Handy–Bessis bounds for the asymmetric double well 0.25x⁶ − 4x² − 6x

A particle on the whole line has H = ½p² + V, with V = 0.25x⁶ − 4x² − 6x and ħ = m = 1. V has a local minimum of −15.8 at x ≈ 1.67; a local minimum of 2.19 at x ≈ −1.18; a local maximum of 2.31 at x ≈ −0.819. Bound the lowest level, E₀.

Bounds, including derived ones, are rounded outwards (lower ones down, upper ones up). Widths come from the printed numbers.

The lowest state has no node, so μₜ = ∫xᵗψ dx are the moments of a positive measure. For a test function h, (H − E)h = R with
  R = −0.5h″ + (0.25x⁶ − 4x² − 6x − E)h.
At E = E₀, ∫Rψ dx = 0. Taking h = xᵗ gives
  0.25μₜ₊₆ − 4μₜ₊₂ − 6μₜ₊₁ − Eμₜ − 0.5t(t − 1)μₜ₋₂ = 0
With μ₀ = 1, in terms of E, μ₁, μ₂, μ₃, μ₄ and μ₅,
  μ₆ = 4E + 24μ₁ + 16μ₂
  μ₇ = 4Eμ₁ + 24μ₂ + 16μ₃
  μ₈ = 4 + 4Eμ₂ + 24μ₃ + 16μ₄
  μ₉ = 12μ₁ + 4Eμ₃ + 24μ₄ + 16μ₅

Their Hankel matrix must be positive. For instance,
  μ₄μ₆ − μ₅² = 4Eμ₄ + 24μ₁μ₄ + 16μ₂μ₄ − μ₅² ≥ 0
  μ₆μ₈ − μ₇² = 16E + 96μ₁ + 64μ₂ + 16E²μ₂ + 96Eμ₃ + 64Eμ₄ − 16E²μ₁² − 96Eμ₁μ₂ + 576μ₁μ₃ − 128Eμ₁μ₃ + 384μ₁μ₄ − 576μ₂² + 64Eμ₂² − 384μ₂μ₃ + 256μ₂μ₄ − 256μ₃² ≥ 0
Where that fails, some h has R > 0, which the integral above forbids at E₀. At E = −14.4,
  h = x⁴ − 6x³ + 12x² − 9.2x + 3
  h″ = 12x² − 36x + 24
  R = 0.25x¹⁰ − 1.5x⁹ + 3x⁸ − 2.3x⁷ − 3.25x⁶ + 18x⁵ + 2.4x⁴ − 121.6x³ + 210x² − 132.48x + 31.2
R is positive, with minimum 0.048 at x ≈ 1.70. As h > 0 too, the local energy E + R/h exceeds E, and E₀ > −14.4 (Barta).
At E = −11.4,
  h = x⁸ − 7x⁷ + 15x⁶ − 5x⁵ − 10x⁴ − 15.6x³ + 46.5x² − 37.3x + 11.3
  h″ = 56x⁶ − 294x⁵ + 450x⁴ − 100x³ − 120x² − 93.6x + 93
  R = 0.25x¹⁴ − 1.75x¹³ + 3.75x¹² − 1.25x¹¹ − 6.5x¹⁰ + 18.1x⁹ + 5.025x⁸ − 159.125x⁷ + 215.825x⁶ + 212.4x⁵ − 431.4x⁴ − 257.64x³ + 768.7x² − 446.22x + 82.32
R is positive, with minimum 0.087 at x ≈ 1.25. Here h changes sign at x ≈ 0.824 and 2.25. Kept only where h < 0, so that hR < 0, the test function is a trial state of energy below E, so E₀ < −11.4.
The table has the best bounds found as more moments are used, each with an exactly checked h. Diagonalization guides the search for E. The interval's width is relative to the first excitation energy, E₁ − E₀ ≈ 6.04.

moments up to | matrix size | E₀ | width | seconds
x⁶ | 4 | ≥ −15.8 | — | 0.02
x⁸ | 5 | ≥ −15.8 | — | 0.02
x¹⁰ | 6 | ≥ −13.8 | — | 0.02
x¹² | 7 | [−13.5, −9.1] | 0.73 | 0.03
x¹⁴ | 8 | [−13.1, −11.6] | 0.25 | 0.03
x¹⁶ | 9 | [−12.57, −11.7] | 0.14 | 0.04
x²⁰ | 11 | [−12.48, −12.29] | 0.031 | 0.05
x²⁴ | 13 | [−12.379, −12.338] | 0.0068 | 0.08
x²⁸ | 15 | [−12.3602, −12.352] | 0.0014 | 0.1
x³² | 17 | [−12.3588, −12.35724] | 2.6×10⁻⁴ | 0.2
x⁴⁰ | 21 | [−12.357725, −12.357675] | 8.3×10⁻⁶ | 0.3

Any positive factor may multiply both the measure and the test function, which changes the recursion. With moments up to x²⁰, and factors scaled to the diagonalized state's size:

factor | E₀ | width
exp(−0.04x²) | [−12.47, −12.30] | 0.028
exp(−0.1x²) | [−12.47, −12.310] | 0.026
exp(−0.3x²) | [−12.43, −12.29] | 0.023
exp(−0.007x⁴) | [−12.46, −12.312] | 0.025
exp(−0.02x⁴) | [−12.43, −12.330] | 0.017
exp(−0.05x⁴) | [−12.378, −12.340] | 0.0063

With the factor exp(−0.05x⁴),
  R = −0.5h″ + 0.2x³h′ + (0.23x⁶ − 3.7x² − 6x − E)h
  0.23μₜ₊₆ + 0.1(2t − 37)μₜ₊₂ − 6μₜ₊₁ − Eμₜ − 0.5t(t − 1)μₜ₋₂ = 0
At E = −12.8,
  h = x⁶ − 7x⁵ + 18.6x⁴ − 24.7x³ + 19x² − 8.3x + 1.83
  h′ = 6x⁵ − 35x⁴ + 74.4x³ − 74.1x² + 38x − 8.3
  h″ = 30x⁴ − 140x³ + 223.2x² − 148.2x + 38
  R = 0.23x¹² − 1.61x¹¹ + 4.278x¹⁰ − 5.681x⁹ + 1.87x⁸ + 10.991x⁷ + 1.2809x⁶ − 124.63x⁵ + 308.58x⁴ − 331.11x³ + 174.629x² − 43.12x + 4.424
R is positive, with minimum 0.048 at x ≈ 1.61. Also h > 0, so E₀ > −12.8.
At E = −12,
  h = x⁸ − 10x⁷ + 40x⁶ − 83x⁵ + 99.3x⁴ − 74.5x³ + 37.7x² − 14.7x + 3.74
  h′ = 8x⁷ − 70x⁶ + 240x⁵ − 415x⁴ + 397.2x³ − 223.5x² + 75.4x − 14.7
  h″ = 56x⁶ − 420x⁵ + 1200x⁴ − 1660x³ + 1191.6x² − 447x + 75.4
  R = 0.23x¹⁴ − 2.3x¹³ + 9.2x¹² − 19.09x¹¹ + 20.739x¹⁰ − 0.135x⁹ − 19.329x⁸ − 139.281x⁷ + 662.8902x⁶ − 1150.85x⁵ + 914.19x⁴ − 238.75x³ − 69.038x² + 24.66x + 7.18
R is positive, with minimum 0.074 at x ≈ 1.38. Here h changes sign at x ≈ 0.798 and 2.51, so E₀ < −12.

moments up to | E₀ with this factor | width | seconds
x⁶ | ≥ −15.4 | — | 0.01
x⁸ | [−14.6, 2.8] | 2.9 | 0.02
x¹⁰ | [−13.8, −10.0] | 0.63 | 0.02
x¹² | [−12.69, −10.8] | 0.31 | 0.03
x¹⁴ | [−12.68, −12.11] | 0.094 | 0.03
x¹⁶ | [−12.50, −12.27] | 0.038 | 0.04
x²⁰ | [−12.378, −12.340] | 0.0063 | 0.08
x²⁴ | [−12.3592, −12.3540] | 8.6×10⁻⁴ | 0.1
x²⁸ | [−12.3583, −12.35756] | 1.2×10⁻⁴ | 0.1
x³² | [−12.357736, −12.35765] | 1.4×10⁻⁵ | 0.2
x⁴⁰ | [−12.3577096, −12.35770850] | 1.8×10⁻⁷ | 0.5

Let E* be the lowest level for V = 0.25x⁶ − 4x² − 3x. With test functions exp(−0.05x⁴) h,
  R = −0.5h″ + 0.2x³h′ + (0.23x⁶ − 3.7x² − 3x − E)h
  0.23μₜ₊₆ + 0.1(2t − 37)μₜ₊₂ − 3μₜ₊₁ − Eμₜ − 0.5t(t − 1)μₜ₋₂ = 0
  μ₆ = (100E + 300μ₁ + 370μ₂)/23
  μ₇ = (100Eμ₁ + 300μ₂ + 350μ₃)/23
  μ₈ = (100 + 100Eμ₂ + 300μ₃ + 330μ₄)/23
At E = −9.6,
  h = x⁴ − 10x³ + 30x² − 20x + 7
  h′ = 4x³ − 30x² + 60x − 20
  h″ = 12x² − 60x + 60
  R = 0.23x¹⁰ − 2.3x⁹ + 6.9x⁸ − 4.6x⁷ − 1.29x⁶ + 28x⁵ − 59.4x⁴ − 116x³ + 316.1x² − 183x + 37.2
R is positive, with minimum 1.2 at x ≈ 1.58. Also h > 0, so E* > −9.6.
At E = −6,
  h = x⁶ − 20x⁵ + 140x⁴ − 270x³ + 147x² − 80x + 30
  h′ = 6x⁵ − 100x⁴ + 560x³ − 810x² + 294x − 80
  h″ = 30x⁴ − 400x³ + 1680x² − 1620x + 294
  R = 0.23x¹² − 4.6x¹¹ + 32.2x¹⁰ − 62.1x⁹ + 31.31x⁸ + 32.6x⁷ − 333.1x⁶ + 297x⁵ + 1149.9x⁴ − 1581x³ + 171x² + 240x + 33
R is positive, with minimum 1.3 at x ≈ 1.95. Here h changes sign at x ≈ 0.516 and 2.10, so E* < −6.
Moments up to x⁴⁰ put E* in [−7.7987417, −7.7987404], and E* − E₀ in [4.5589668, 4.5589692].